Adsorbed layer on the centred square lattice, with a hard core, V₂′, V₃′ and ε_A

The infinite centred square lattice consists of the integer points (x, y), of type A where x + y is even and B where it is odd, with metric R² = x² + y². Each site has an occupation n = 0 or 1, and H = Σ V nᵢnⱼ, counting each pair once, with couplings labelled by symmetry class. No two particles may form a pair of class 1 or 2. A particle also costs ε_A on type A. The particles model adatoms on the top (A) and hollow (B) sites of an fcc(100) face, ignoring any lower symmetry of the substrate.

class | R² | example | pairs per site
1 | 1 | (0,0) to (1,0), A–B | 2
2 | 2 | (0,0) to (1,1), A–A | 1
2′ | 2 | (1,0) to (0,1), B–B | 1
3′ | 4 | (−1,0) to (1,0), B–B | 1

Bound the least energy per site E₀ at each coverage θ from 0 to 1/3, for (V₂′, V₃′, ε_A) = (6, 3, 4).

With spatial averages θ = ⟨n⟩ and P = ⟨nᵢnⱼ⟩, the energy per site is E = V₂′P₂′ + V₃′P₃′ + (1/2)ε_A θ_A. An inequality that holds in every state of a small cluster can be averaged over all the cluster's symmetry images. That makes it a linear constraint on these moments in any configuration, periodic or not. Below, a, b, c, … are the values on a cluster's sites, in order, and brackets give the classes of their pairs. Coexisting domains of two structures attain the chord between their points (θ, E). Kanamori's method proves a chord to be E₀ by writing E minus the chord as a sum of nonnegative terms. Overall θ = (θ_A + θ_B)/2.

For (6, 3, 4), E = 2θ_A + 6P₂′ + 3P₃′. A search of periodic cells suggests these structures, with moments (θ_A, θ_B, P₂′, P₃′):
I: the empty lattice; (0, 0, 0, 0); θ = 0, E = 0
II: particles only at (1,0), with periods (2,2), (2,−2) (8-site 2×2 cell); (0, 1/4, 0, 0); θ = 1/8, E = 0
III: particles only where 2x + y ≡ 0 mod 5 (10-site √5×√5 cell); (1/5, 1/5, 0, 0); θ = 1/5, E = 2/5
IV: particles only where 2x + y ≡ 0 mod 4 (8-site cell); (1/4, 1/4, 0, 1/8); θ = 1/4, E = 7/8
V: particles only at (0,0), (2,1), (1,2), (3,2), (0,3), with periods (4,0), (2,4) (16-site cell); (1/8, 1/2, 1/4, 3/16); θ = 5/16, E = 37/16
VI: particles only at (0,0), (2,1), (−1,2), (1,2), (0,3), (1,4), with periods (3,3), (3,−3) (18-site 3×3 cell); (1/9, 5/9, 1/3, 2/9); θ = 1/3, E = 26/9

Chord I–II is exact, as E = 2θ_A + 6P₂′ + 3P₃′ ≥ 0.
On the centred square a (0,−1), b (−1,0), c (0,0), d (1,0), e (0,1) [types BBABB; ac, bc, cd, ce excluded; ab, ad, be, de in class 2′; ae, bd in 3′], the integer N = a+b+c+d+e has ⟨N⟩ = θ_A + 4θ_B and ⟨N²⟩ = θ_A + 4θ_B + 8P₂′ + 4P₃′, so (N−1)(N−2) ≥ 0 gives L₁ = 1 − θ_A − 4θ_B + 4P₂′ + 2P₃′ ≥ 0.
Chord II–III is exact, as E − ((16/3)θ − 2/3) = (2/3)L₁ + (10/3)P₂′ + (5/3)P₃′ ≥ 0.
On the 7-site cluster a (0,−1), b (1,−1), c (0,0), d (1,0), e (2,0), f (0,1), g (1,1) [types BAABABA], add these lines, whose means follow the arrows:
  e − (b + c + g) → −2θ_A
  −(a + d + f) → −3θ_B
  ad + df → 2P₂′
  2af → 2P₃′
  bg − ce → 0, in a further class 3, with R² = 4
  ag + bf − (ae + ef) → 0, in a further class 4, with R² = 5
Over 19 allowed states the least sum is −1, so L₂ = 1 − 2θ_A − 3θ_B + 2P₂′ + 2P₃′ ≥ 0.
Chord III–IV is exact, as E − ((19/2)θ − 3/2) = (1/4)L₁ + (5/4)L₂ + (5/2)P₂′ ≥ 0.
On the square a (0,0), b (1,0), c (0,1), d (1,1) [types ABBA; ab, ac, ad, bd, cd excluded; bc in 2′], N = a+b+c+d has ⟨N⟩ = 2θ_A + 2θ_B and ⟨N²⟩ = 2θ_A + 2θ_B + 2P₂′, so (N−1)(N−2) ≥ 0 gives L₃ = 1 − 2θ_A − 2θ_B + P₂′ ≥ 0.
On a (0,−2), b (1,−2), c (2,−2), d (−1,−1), e (0,−1), f (1,−1), g (2,−1), k (3,−1), l (−1,0), m (0,0), o (1,0), p (2,0), r (3,0), s (−1,1), t (0,1), u (1,1), v (2,1), w (3,1), β (0,2), γ (1,2), ζ (2,2) [types ABAABABABABABABABAABA], add:
  −(a + c + d + k + s + w + β + ζ) − 3(f + m + p + u) → −20θ_A
  −2(b + l + r + γ) − 3(e + g + t + v) − 4o → −24θ_B
  be + bg + el + eo + go + gr + lt + ot + ov + rv + tγ + vγ → 12P₂′
  bo + eg + et + gv + lo + or + oγ + tv → 8P₃′
Over 3,674 allowed states the least sum is −10, so L₄ = 5 − 10θ_A − 12θ_B + 6P₂′ + 4P₃′ ≥ 0.
On a cluster of 21 sites, optimized weights (not listed), checked on all 3,674 allowed states, give L₅ = 5 − 9θ_A − 14θ_B + 8P₂′ + 6P₃′ ≥ 0.
Chord IV–V is exact, as E − (23θ − 39/8) = (7/4)L₃ + (3/8)L₄ + (1/4)L₅ ≥ 0.
On the sites of L₁, N = a+b+2c+d+e has ⟨N⟩ = 2θ_A + 4θ_B and ⟨N²⟩ = 4θ_A + 4θ_B + 8P₂′ + 4P₃′, so (N−2)(N−3) ≥ 0 gives L₆ = 3 − 3θ_A − 8θ_B + 4P₂′ + 2P₃′ ≥ 0.
On a (0,−1), b (−1,0), c (0,0), d (1,0), e (2,0), f (−1,1), g (0,1), k (1,1) [types BBABAABA], add:
  2e − 2k − 4(c + f) → −8θ_A
  −a − 2(d + g) − 4b → −9θ_B
  2(ab + bg) − ad → 3P₂′
  2(ag + bd) → 4P₃′
  2fk − 2ce → 0, in class 3
  2(af + bk + df) − ak − 2eg − 3ae → 0, in class 4
Over 38 allowed states the least sum is −4, so L₇ = 4 − 8θ_A − 9θ_B + 3P₂′ + 4P₃′ ≥ 0.
Chord V–VI is exact, as E − ((83/3)θ − 19/3) = (55/18)L₃ + (5/18)L₆ + (11/18)L₇ ≥ 0.

So at chemical potential μ the ground state has θ = 1/8 for 0 < μ < 16/3, θ = 1/5 for 16/3 < μ < 19/2, θ = 1/4 for 19/2 < μ < 23 and θ = 5/16 for 23 < μ < 83/3. A linear program at fixed θ also bounds E₀, starting from the range that the one-site moments leave each term alone (Fréchet's inequalities). The table gives its bound at the θ of II, III, IV, V and VI as larger clusters are admitted, and the worst gap there, relative to |E| = 26/9 of VI.

θ | 1/8 | 1/5 | 1/4 | 5/16 | 1/3 | gap
each term alone (Fréchet) | 0 | 0 | 0 | 1/4 | 1/3 | 88%
plus L on ≤ 4 sites | 0 | 0 | 0 | 7/4 | 7/3 | 30%
plus L on ≤ 5 sites | 0 | 2/5 | 2/3 | 19/10 | 12/5 | 17%
plus L on ≤ 7 sites | 0 | 2/5 | 7/8 | 137/64 | 31/12 | 11%
plus L on ≤ 8 sites | 0 | 2/5 | 7/8 | 37/16 | 26/9 | 0
plus L on ≤ 21 sites | 0 | 2/5 | 7/8 | 37/16 | 26/9 | 0

The searches whose results were kept took 2 s.